Ising chain, with J₁, J₂, J₃, J₄, K, L and h

An infinite chain has spins σ = ±1. The energy is the sum over i of w = J₁σᵢ₋₁σᵢ + J₂σᵢ₋₂σᵢ + J₃σᵢ₋₃σᵢ + J₄σᵢ₋₄σᵢ + Kσᵢ₋₃σᵢ₋₂σᵢ₋₁σᵢ + Lσᵢ₋₃σᵢ₋₁σᵢ − hσᵢ. Bound the least energy per site, E₀, over all sequences, for (J₁, J₂, J₃, J₄, K, L, h) = (−2, 2, 1, 1, −2, 2, 5) and (−2, 3, 2, 1, 2, 1, 6).

A sequence is a walk v → v′ on 16 states, the last four symbols, and w(x) is the cost of appending x. For any function u, u(v′) − u(v) telescopes, so E₀ ≥ min [w + u(v′) − u(v)] over all steps. Any cycle's mean cost is an upper bound, and the best u reaches the minimum mean cycle.

For (−2, 2, 1, 1, −2, 2, 5), no step is cheaper than appending + to −−−+, so E₀ ≥ −2 − 2 − 1 − 1 − 2 − 2 − 5 = −15.

v | w(+) | w(−)
++++ | −3 | 3
+++− | 1 | −1
++−+ | −3 | 3
++−− | −7 | 7
+−++ | −5 | 5
+−+− | −1 | 1
+−−+ | −13 | 13
+−−− | −1 | 1
−+++ | −5 | 5
−++− | −1 | 1
−+−+ | −5 | 5
−+−− | −9 | 9
−−++ | −7 | 7
−−+− | −3 | 3
−−−+ | −15 | 15
−−−− | −3 | 3

Write the state as abde. A linear program finds the best polynomial u of each degree.
Karp's algorithm finds the cycle (++++−−), which gives E₀ ≤ −5. Gaps are relative to the full range of the energy per site, from the minimum to the maximum mean cycle, 23/2.
Degree 1, 4 coefficients: u = (7d + 2e)/2 gives E₀ ≥ −8, a gap of 26%.
Degree 2, 10 coefficients: u = (a + 4b + 7d + 8e − ad − 2bd)/2 gives E₀ ≥ −5. Then no excess Δ = w + u(v′) − u(v) + 5 is negative:

v | u | Δ(+) | Δ(−)
++++ | 17/2 | 2 | 0
+++− | 1/2 | 10 | 0
++−+ | 9/2 | 4 | 2
++−− | −7/2 | 0 | 6
+−++ | 13/2 | 2 | 4
+−+− | −3/2 | 8 | 2
+−−+ | −3/2 | 0 | 18
+−−− | −19/2 | 10 | 4
−+++ | 17/2 | 0 | 2
−++− | 1/2 | 8 | 2
−+−+ | 5/2 | 4 | 6
−+−− | −11/2 | 0 | 10
−−++ | 13/2 | 0 | 6
−−+− | −3/2 | 6 | 4
−−−+ | −7/2 | 0 | 22
−−−− | −23/2 | 10 | 8

Δ vanishes along ++−− → +−−+ → −−++ → −+++ → ++++ → +++− → ++−−, which repeats (++++−−), so E₀ = (J₁ − J₂ − J₃ − J₄ + K − L − h)/3 = −5. No other cycle ties. A cheapest fault, …(++++−−) +++−− (++++−−)…, pays 2 on −+++ → +++−. Now vary h ≥ 0 alone. As E₀ is concave, certificates at the crossings and limits (not shown) prove the whole table.

a ground state | E₀ | range
(+++−−) | (−18 − h)/5 | 0 ≤ h ≤ 2
(++++−−) | (−10 − h)/3 | 2 ≤ h ≤ 8
(+) | 2 − h | h ≥ 8

For (−2, 3, 2, 1, 2, 1, 6), no step is cheaper than appending + to −−−+, so E₀ ≥ −2 − 3 − 2 − 1 + 2 − 1 − 6 = −13.

v | w(+) | w(−)
++++ | 1 | −1
+++− | −1 | 1
++−+ | −9 | 9
++−− | −3 | 3
+−++ | −9 | 9
+−+− | 1 | −1
+−−+ | −11 | 11
+−−− | −9 | 9
−+++ | −1 | 1
−++− | −3 | 3
−+−+ | −11 | 11
−+−− | −5 | 5
−−++ | −11 | 11
−−+− | −1 | 1
−−−+ | −13 | 13
−−−− | −11 | 11

Karp's algorithm finds the cycle (+++−−−), which gives E₀ ≤ −14/3. Gaps are relative to the full range, 47/3.
Degree 1, 4 coefficients: u = (3a + 7b + 11d + 7e)/3 gives E₀ ≥ −19/3, a gap of 11%.
Degree 2, 10 coefficients: u = (3a + 7b + 8d + 8e − 2ab − ad − 2ae − 3be + de)/2 gives E₀ ≥ −5, a gap of 2.1%.
Degree 3, 14 coefficients: u = (11a + 34b + 42d + 33e − 8ab − 9ae − 12be + 8de − 8abd − 8ade)/12 gives E₀ ≥ −14/3. Then no excess Δ = w + u(v′) − u(v) + 14/3 is negative:

v | u | Δ(+) | Δ(−)
++++ | 83/12 | 17/3 | 5/3
+++− | 59/12 | 0 | 0
++−+ | 5/4 | 1/3 | 37/3
++−− | −3/4 | 0 | 0
+−++ | 71/12 | 1/3 | 32/3
+−+− | −1/12 | 16/3 | 1
+−−+ | −29/12 | 1/3 | 32/3
+−−− | −101/12 | 0 | 35/3
−+++ | 127/12 | 0 | 0
−++− | 35/12 | 0 | 4
−+−+ | −5/12 | 0 | 16
−+−− | −11/4 | 0 | 4
−−++ | 17/4 | 0 | 43/3
−−+− | −89/12 | 32/3 | 31/3
−−−+ | −49/12 | 0 | 43/3
−−−− | −125/12 | 0 | 47/3

Δ vanishes along +−−− → −−−+ → −−++ → −+++ → +++− → ++−− → +−−−, which repeats (+++−−−), so E₀ = (J₁ − J₂ − 3J₃ − J₄ − K)/3 = −14/3. No other cycle ties. A cheapest fault, …(+++−−−) +++−−+++−−− (+++−−−)…, pays 1/3 on +−−+ → −−++. Now vary L alone.

a ground state | E₀ | range
(+) | L | L ≤ −16/3
(++++−−−) | (L − 32)/7 | −16/3 ≤ L ≤ −2/3
(+++−−−) | −14/3 | −2/3 ≤ L ≤ 10/9
(+++−−) | (−20 − 3L)/5 | 10/9 ≤ L ≤ 40/7
(+++−+−−) | (−12 − 7L)/7 | L ≥ 40/7